Proving Temple's hypothesis for ¹A′, ³A′ and ³A″ in LiH₂³⁺ (triangle with sides R and 3R/2 at 90°, R = 1.25 bohr)

Two electrons move in the continuum around fixed nuclei: H(1) is a distance R from H(2) and Li is 3R/2 from it, at an angle of 90°, where R = 1.25. In atomic units Ĥ = h₁ + h₂ + 1/r₁₂, with h = −∇²/2 − 1/r_H(1) − 1/r_H(2) − 3/r_Li. Energies omit the nuclear repulsion, 1/1.25 + 3/1.875 + 3/2.2535 ≈ 3.731. The point group is Cs, with H(1) at (1.51, 0, 0), H(2) at (0.67, −0.93, 0) and Li at (−0.73, 0.31, 0). In each of the sectors ¹A′ (totally symmetric), ³A′ and ³A″ (transforming like z), the levels are E₀ ≤ E₁ ≤ …, with each multiplet counted once. How much repulsion must a bound on E₁ keep for Temple's inequality to bound E₀?

Bounds are rounded outwards (lower ones and ρ down, upper ones up). Gaps and widths come from the printed numbers, and the gaps are rounded up.

For a normalized ψ of K symmetrized correlated Gaussians, λ = ⟨Ĥ⟩ is an upper bound and r = (Ĥ − λ)ψ is the residual. If λ < ρ ≤ E₁, then (Ĥ − E₀)(Ĥ − ρ) ≥ 0, which gives Temple's E₀ ≥ λ − ‖r‖²/(ρ − λ). Even with half its kinetic energy, h is certified to stay above −10.9. So with T the electrons' kinetic energy and any s > 0, Ĥ + c ≥ (T + s)/2 for c = 21.8 + s/2. Dividing the product by Ĥ + c discounts the residual's short wavelengths, and gives the weighted bound E₀ ≥ λ − μ(ρ + c)/(ρ − λ) for a certified μ ≥ 2⟨r|(T + s)⁻¹|r⟩. Both norms are rounded up far enough to cover the rounding of λ.

The states of h below −0.61 are counted by the eigenvalues above 1 of its Birman–Schwinger kernel. Expanding that in 1950 Sturmians, with a bound on the rest, shows that eigenvalue number 30 is at most 0.97, so there are only 29: 19×a′ + 10×a″. Gaussian orbitals |i⟩ approximate those, and 8×a′ + 3×a″ more, marked °, allow for correlation. Bounds on their residuals prove h ≥ Σ eᵢ|i⟩⟨i| − 0.61(1 − P), where P projects on all 40. These are the main ones used below, with their radius about the centre of charge, their mean inverse distance from each kind of centre (which shows where they sit) and their e:

orbital | √⟨r²⟩ | ⟨1/r_H(1)⟩ | ⟨1/r_H(2)⟩ | ⟨1/r_Li⟩ | e
1a′ | 0.959 | 0.45 | 0.54 | 2.99 | −5.487
2a′ | 1.41 | 1.00 | 1.19 | 0.67 | −2.875
3a′ | 1.68 | 0.62 | 0.65 | 0.72 | −2.122
1a″ | 1.70 | 0.46 | 0.53 | 0.78 | −2.031
4a′ | 2.3 | 0.34 | 0.38 | 0.80 | −1.795
5a′ | 1.9 | 0.82 | 0.62 | 0.71 | −1.708
2a″ | 2.4 | 0.51 | 0.52 | 0.50 | −1.360
7a′ | 3.0 | 0.45 | 0.50 | 0.41 | −1.275
3a″ | 2.7 | 0.38 | 0.41 | 0.43 | −1.172
9a′ | 3.5 | 0.33 | 0.35 | 0.39 | −1.065
4a″ | 3.6 | 0.29 | 0.32 | 0.40 | −1.038
11a′ | 4.0 | 0.39 | 0.37 | 0.36 | −0.897
7a″ | 4.7 | 0.29 | 0.29 | 0.29 | −0.761
11a″° | 2.7 | 0.53 | 0.64 | 0.79 | −0.209
26a′° | 2.7 | 0.57 | 0.65 | 1.10 | −0.020
27a′° | 1.9 | 0.60 | 0.63 | 2.70 | 0.174

Without repulsion a configuration has its bare energy, the sum of its e. A state with an electron outside P is only known to lie above −5.487 − 0.61 = −6.097, a ceiling on every bound from these orbitals. Bazley's projection restores part of the repulsion: by Cauchy–Schwarz, 1/r₁₂ is at least the operator that is (Q r₁₂ Q)⁻¹ on a set Q of configurations and 0 elsewhere, so that replacement lowers every level. A bound is set either by an eigenvalue of the matrix inside Q or by something left outside. Q starts from the lowest two configurations. Each later step adds the lowest one outside if that holds the bound down, and otherwise the one that gains most at that step. The first few give a certificate: with their bare energies D on a diagonal and a rounded matrix M ≥ Q r₁₂ Q, completing squares in D + M⁻¹ − x leaves as many negative ones as there are eigenvalues below x. That is done with the exact M⁻¹ and shown rounded, without terms under 0.0005, and rounding M and x can leave it a little below the table's row for the same configurations. The conclusions use each table's last row, and not these short certificates. Each table also shows how far below λ the two bounds on E₀ fall with that ρ, rounded up.

¹A′ has 27·28/2 (a′⊗a′) + 13·14/2 (a″⊗a″) = 469 configurations. With K = 256 (28 s), λ = −9.2620511, ‖r‖² = 0.298, s = 5, c = 24.3 and μ = 1.05×10⁻⁶.

added to Q | its bare energy | ρ set by | ρ | ρ − λ | Temple gap | weighted gap
nothing |  | 1a′ 2a′ | −8.362 | 0.9000511 | 0.332 | 0.0000186
(1a′)² | −5.487 − 5.487 = −10.974 | 1a′ 2a′ | −8.362 | 0.9000511 | 0.332 | 0.0000186
1a′ 2a′ | −5.487 − 2.875 = −8.362 | Q's matrix | −7.818 | 1.4440511 | 0.207 | 0.0000120
1a′ 5a′ | −5.487 − 1.708 = −7.195 | Q's matrix | −7.799 | 1.4630511 | 0.204 | 0.0000119
1a′ 27a′° | −5.487 + 0.174 = −5.313 | Q's matrix | −7.795 | 1.4670511 | 0.204 | 0.0000119
1a′ 7a′ | −5.487 − 1.275 = −6.762 | Q's matrix | −7.789 | 1.4730511 | 0.203 | 0.0000118
1a′ 11a′ | −5.487 − 0.897 = −6.384 | Q's matrix | −7.784 | 1.4780511 | 0.202 | 0.0000118
all 469 |  | Q's matrix | −7.754 | 1.5080511 | 0.198 | 0.0000116

Dropping the repulsion already gives ρ > λ. For the first three, with x = −7.8:

rows of M | rows of M⁻¹, to four decimals | diagonal of D + M⁻¹ − x
0.735  −0.139  −0.108 | 1.3988  0.1263  0.0978 | −1.7752
−0.139  1.886  −0.448 | 0.1263  0.5696  0.1266 | 0.0076
−0.108  −0.448  2.124 | 0.0978  0.1266  0.5025 | 1.1075

The quadratic form is about −1.775(v₁ − 0.071v₂ − 0.055v₃)² + 1.113(v₃ + 0.120v₂)² + 0.0006v₂². Outside Q nothing is below 1a′ 3a′ at −7.609, so E₁ ≥ −7.8, against the table's −7.799.

³A′ has 27·26/2 (a′⊗a′) + 13·12/2 (a″⊗a″) = 429 configurations. With K = 256 (25 s), λ = −7.793933, ‖r‖² = 0.289, s = 5, c = 24.3 and μ = 6.41×10⁻⁶.

added to Q | its bare energy | ρ set by | ρ | ρ − λ | Temple gap | weighted gap
nothing |  | 1a′ 3a′ | −7.609 | 0.184933 | 1.57 | 0.000579
1a′ 2a′ | −5.487 − 2.875 = −8.362 | 1a′ 3a′ | −7.609 | 0.184933 | 1.57 | 0.000579
1a′ 3a′ | −5.487 − 2.122 = −7.609 | 1a′ 4a′ | −7.282 | 0.511933 | 0.565 | 0.000214
1a′ 4a′ | −5.487 − 1.795 = −7.282 | 1a′ 5a′ | −7.195 | 0.598933 | 0.483 | 0.000184
1a′ 5a′ | −5.487 − 1.708 = −7.195 | Q's matrix | −7.058 | 0.735933 | 0.393 | 0.000151
1a′ 9a′ | −5.487 − 1.065 = −6.552 | Q's matrix | −7.049 | 0.744933 | 0.388 | 0.000149
1a′ 26a′° | −5.487 − 0.020 = −5.507 | Q's matrix | −7.045 | 0.748933 | 0.386 | 0.000148
all 429 |  | Q's matrix | −7.017 | 0.776933 | 0.372 | 0.000143

Dropping the repulsion already gives ρ > λ. For the first three, with x = −7.058:

rows of M | rows of M⁻¹, to four decimals | diagonal of D + M⁻¹ − x
1.943  −0.071  −0.140 | 0.5182  0.0196  0.0390 | −0.7858
−0.071  1.816  0.030 | 0.0196  0.5516  −0.0075 | 0.0006
−0.140  0.030  1.846 | 0.0390  −0.0075  0.5448 | 0.3208

The quadratic form is about −0.786(v₁ − 0.025v₂ − 0.050v₃)² + 0.323(v₃ − 0.020v₂)² + 0.0009v₂². Outside Q nothing is below 1a′ 5a′ at −7.195, so E₁ ≥ −7.195.

³A″ has 27·13 (a′⊗a″) = 351 configurations. With K = 256 (41 s), λ = −6.875495, ‖r‖² = 0.358, s = 5, c = 24.3 and μ = 1.74×10⁻⁵.

added to Q | its bare energy | ρ set by | ρ | ρ − λ | Temple gap | weighted gap
nothing |  | 1a′ 2a″ | −6.847 | 0.028495 | 12.6 | 0.010658
1a′ 1a″ | −5.487 − 2.031 = −7.518 | 1a′ 2a″ | −6.847 | 0.028495 | 12.6 | 0.010658
1a′ 2a″ | −5.487 − 1.360 = −6.847 | 1a′ 3a″ | −6.659 | 0.216495 | 1.66 | 0.001418
1a′ 3a″ | −5.487 − 1.172 = −6.659 | 1a′ 4a″ | −6.525 | 0.350495 | 1.03 | 0.000883
1a′ 4a″ | −5.487 − 1.038 = −6.525 | Q's matrix | −6.431 | 0.444495 | 0.806 | 0.000700
1a′ 7a″ | −5.487 − 0.761 = −6.248 | Q's matrix | −6.425 | 0.450495 | 0.795 | 0.000691
1a′ 11a″° | −5.487 − 0.209 = −5.696 | Q's matrix | −6.417 | 0.458495 | 0.781 | 0.000679
all 351 |  | Q's matrix | −6.402 | 0.473495 | 0.757 | 0.000658

Dropping the repulsion already gives ρ > λ. For the first three, with x = −6.432:

rows of M | rows of M⁻¹, to four decimals | diagonal of D + M⁻¹ − x
1.706  −0.334  0.005 | 0.6016  0.0790  −0.0004 | −0.4844
−0.334  2.544  −0.023 | 0.0790  0.4035  0.0033 | −0.0115
0.005  −0.023  2.708 | −0.0004  0.0033  0.3693 | 0.1423

The quadratic form is about −0.484(v₁ − 0.163v₂ + 0.001v₃)² + 0.142(v₃ + 0.023v₂)² + 0.0013v₂². Outside Q nothing is below 1a′ 4a″ at −6.525, so E₁ ≥ −6.525.

Below, E₀ is enclosed by λ and the smallest gap. Separate Ritz calculations bound E₁ from above. The width of E₀'s enclosure is given relative to the ionization energy (the ion's ground energy, from a separate trial function, less this level's upper bound: −5.484 + 9.262 = 3.778 for ¹A′, −5.484 + 7.793 = 2.309 for ³A′, −5.484 + 6.875 = 1.391 for ³A″).

sector | leading configurations of E₀ → E₁ (uncertified) | E₀ | width | E₁ | E₁ − E₀
¹A′ | (1a′)² (96%) → 1a′ 2a′ (94%) | [−9.2620627, −9.2620511] | 0.00031% | [−7.754, −7.725] | [1.508, 1.538]
³A′ | 1a′ 2a′ (98%) → 1a′ 3a′ (92%) | [−7.794076, −7.793933] | 0.0062% | [−7.017, −7.005] | [0.776, 0.790]
³A″ | 1a′ 1a″ (92%) → 1a′ 2a″ (88%) | [−6.876153, −6.875495] | 0.047% | [−6.402, −6.385] | [0.473, 0.492]

The second Ritz value of ψ's Gaussians, −6.974 in ³A′, is above E₁ and would be a false ρ. The lowest triplet is ³A′, as the same methods give ³A″ ≥ −6.876153.